Energy bounds for the spin-½ XXZ chain with nickel-mean bonds

An infinite chain has spins Sₙ of length ½ (ħ = 1). A bond of type A adds −0.5 (SˣₙSˣₙ₊₁ + SʸₙSʸₙ₊₁) − 0.25 SᶻₙSᶻₙ₊₁ to H, and one of type B adds SˣₙSˣₙ₊₁ + SʸₙSʸₙ₊₁ + 0.5 SᶻₙSᶻₙ₊₁. The letters are those of the infinite word that A → ABBB, B → A generates. Bound the ground-state energy per site, e.

Bounds are rounded outwards (lower ones down, upper ones up). Gaps come from the printed bounds.

The word begins ABBBAAAABBBABBBABBBABBBA. The letter counts transform by [[1, 1], [3, 0]], with leading eigenvalue (1 + √13)/2, so A and B have frequencies (−1 + √13)/6 and (7 − √13)/6. Counting longer words in the substituted ones gives theirs likewise. Share each term equally among the windows of three spins that hold it. H is the sum of the windows' operators, so e is at least the mean of their lowest levels.

bonds | frequency | operator | lowest level
AA | (−5 + 2√13)/9 | −0.25 (Sˣ₁Sˣ₂ + Sʸ₁Sʸ₂) − 0.125 Sᶻ₁Sᶻ₂ − 0.25 (Sˣ₂Sˣ₃ + Sʸ₂Sʸ₃) − 0.125 Sᶻ₂Sᶻ₃ | (1 − √33)/32 ≈ −0.1483
AB | (7 − √13)/18 | −0.25 (Sˣ₁Sˣ₂ + Sʸ₁Sʸ₂) − 0.125 Sᶻ₁Sᶻ₂ + 0.5 (Sˣ₂Sˣ₃ + Sʸ₂Sʸ₃) + 0.25 Sᶻ₂Sᶻ₃ | −0.3312
BA | (7 − √13)/18 | 0.5 (Sˣ₁Sˣ₂ + Sʸ₁Sʸ₂) + 0.25 Sᶻ₁Sᶻ₂ − 0.25 (Sˣ₂Sˣ₃ + Sʸ₂Sʸ₃) − 0.125 Sᶻ₂Sᶻ₃ | −0.3312
BB | (7 − √13)/9 | 0.5 (Sˣ₁Sˣ₂ + Sʸ₁Sʸ₂) + 0.25 Sᶻ₁Sᶻ₂ + 0.5 (Sˣ₂Sˣ₃ + Sʸ₂Sʸ₃) + 0.25 Sᶻ₂Sᶻ₃ | −(1 + √33)/16 ≈ −0.4215

So e ≥ −0.3204.

On four spins equal shares give −0.3260. Shares may depend on the word, if they still add up along the chain. These optimized and rounded ones do better:

bonds | frequency | operator | lowest level
AAA | (−10 + 4√13)/27 | 0.08 Sᶻ₁Sᶻ₂ − 0.5 (Sˣ₂Sˣ₃ + Sʸ₂Sʸ₃) − 0.42 Sᶻ₂Sᶻ₃ + 0.09 Sᶻ₃Sᶻ₄ | −0.1486
AAB | (−5 + 2√13)/27 | 0.08 Sᶻ₁Sᶻ₂ − 0.44 (Sˣ₂Sˣ₃ + Sʸ₂Sʸ₃) − 0.26 Sᶻ₂Sᶻ₃ + 0.06 (Sˣ₃Sˣ₄ + Sʸ₃Sʸ₄) + 0.34 Sᶻ₃Sᶻ₄ | −0.2003
ABB | (7 − √13)/18 | −0.06 (Sˣ₁Sˣ₂ + Sʸ₁Sʸ₂) − 0.08 Sᶻ₁Sᶻ₂ + 0.72 (Sˣ₂Sˣ₃ + Sʸ₂Sʸ₃) − 0.12 Sᶻ₂Sᶻ₃ + 0.22 (Sˣ₃Sˣ₄ + Sʸ₃Sʸ₄) + 0.28 Sᶻ₃Sᶻ₄ | −0.3730
BAA | (−5 + 2√13)/27 | 0.06 (Sˣ₁Sˣ₂ + Sʸ₁Sʸ₂) + 0.34 Sᶻ₁Sᶻ₂ − 0.44 (Sˣ₂Sˣ₃ + Sʸ₂Sʸ₃) − 0.24 Sᶻ₂Sᶻ₃ + 0.09 Sᶻ₃Sᶻ₄ | −0.2032
BAB | (31 − 7√13)/54 | 0.06 (Sˣ₁Sˣ₂ + Sʸ₁Sʸ₂) + 0.34 Sᶻ₁Sᶻ₂ − 0.38 (Sˣ₂Sˣ₃ + Sʸ₂Sʸ₃) − 0.08 Sᶻ₂Sᶻ₃ + 0.06 (Sˣ₃Sˣ₄ + Sʸ₃Sʸ₄) + 0.34 Sᶻ₃Sᶻ₄ | −0.2720
BBA | (7 − √13)/18 | 0.22 (Sˣ₁Sˣ₂ + Sʸ₁Sʸ₂) + 0.28 Sᶻ₁Sᶻ₂ + 0.72 (Sˣ₂Sˣ₃ + Sʸ₂Sʸ₃) − 0.12 Sᶻ₂Sᶻ₃ − 0.06 (Sˣ₃Sˣ₄ + Sʸ₃Sʸ₄) − 0.09 Sᶻ₃Sᶻ₄ | −0.3733
BBB | (7 − √13)/18 | 0.22 (Sˣ₁Sˣ₂ + Sʸ₁Sʸ₂) + 0.28 Sᶻ₁Sᶻ₂ + 0.56 (Sˣ₂Sˣ₃ + Sʸ₂Sʸ₃) − 0.06 Sᶻ₂Sᶻ₃ + 0.22 (Sˣ₃Sˣ₄ + Sʸ₃Sʸ₄) + 0.28 Sᶻ₃Sᶻ₄ | −0.4327

So e ≥ −0.3088.

From above, cut the chain into blocks in symmetrized ground states, so that cut bonds average to zero. For example, open blocks have ground energies −0.188 for A, −0.625 for B, −0.455 for AAA, −0.845 for AAB, −0.991 for ABB, −1.271 for BAB and −1.356 for BBB. Optimized cuts give e ≤ −0.251 for blocks of up to 2 spins, −0.279 for 4, −0.279 for 6, −0.2845 for 8, −0.2853 for 10, −0.2864 for 12 and −0.2871 for 14. With up to six, the main blocks are BBB (75% of the spins) and AA (24%). After 8 substitutions A and B become blocks of 1159 and 508 spins that tile the chain with the frequencies of A and B. On them, matrix-product states of bond dimension 16 have energies of at most −334.55 and −147.88, so the mean energy over the mean length gives e ≤ −0.2895.

In the optimized lower bounds below, each window may pass to the next any operator on their common spins, which can beat the shares printed above. A gap is the distance to −0.2895, as a fraction of |e| ≈ 0.2895.

spins | words | equal shares | gap | optimized | gap | time
3 | 4 | −0.3204 | 11% | −0.3204 | 11% | 0.1 s
4 | 7 | −0.3260 | 13% | −0.3084 | 6.5% | 0.5 s
5 | 9 | −0.3083 | 6.5% | −0.2961 | 2.3% | 1 s
6 | 10 | −0.310 | 7.1% | −0.2938 | 1.5% | 3 s

Hence −0.2938 ≤ e ≤ −0.2895. The lower bound comes from the optimized windows of six spins in this table, by a separate certificate that is not printed.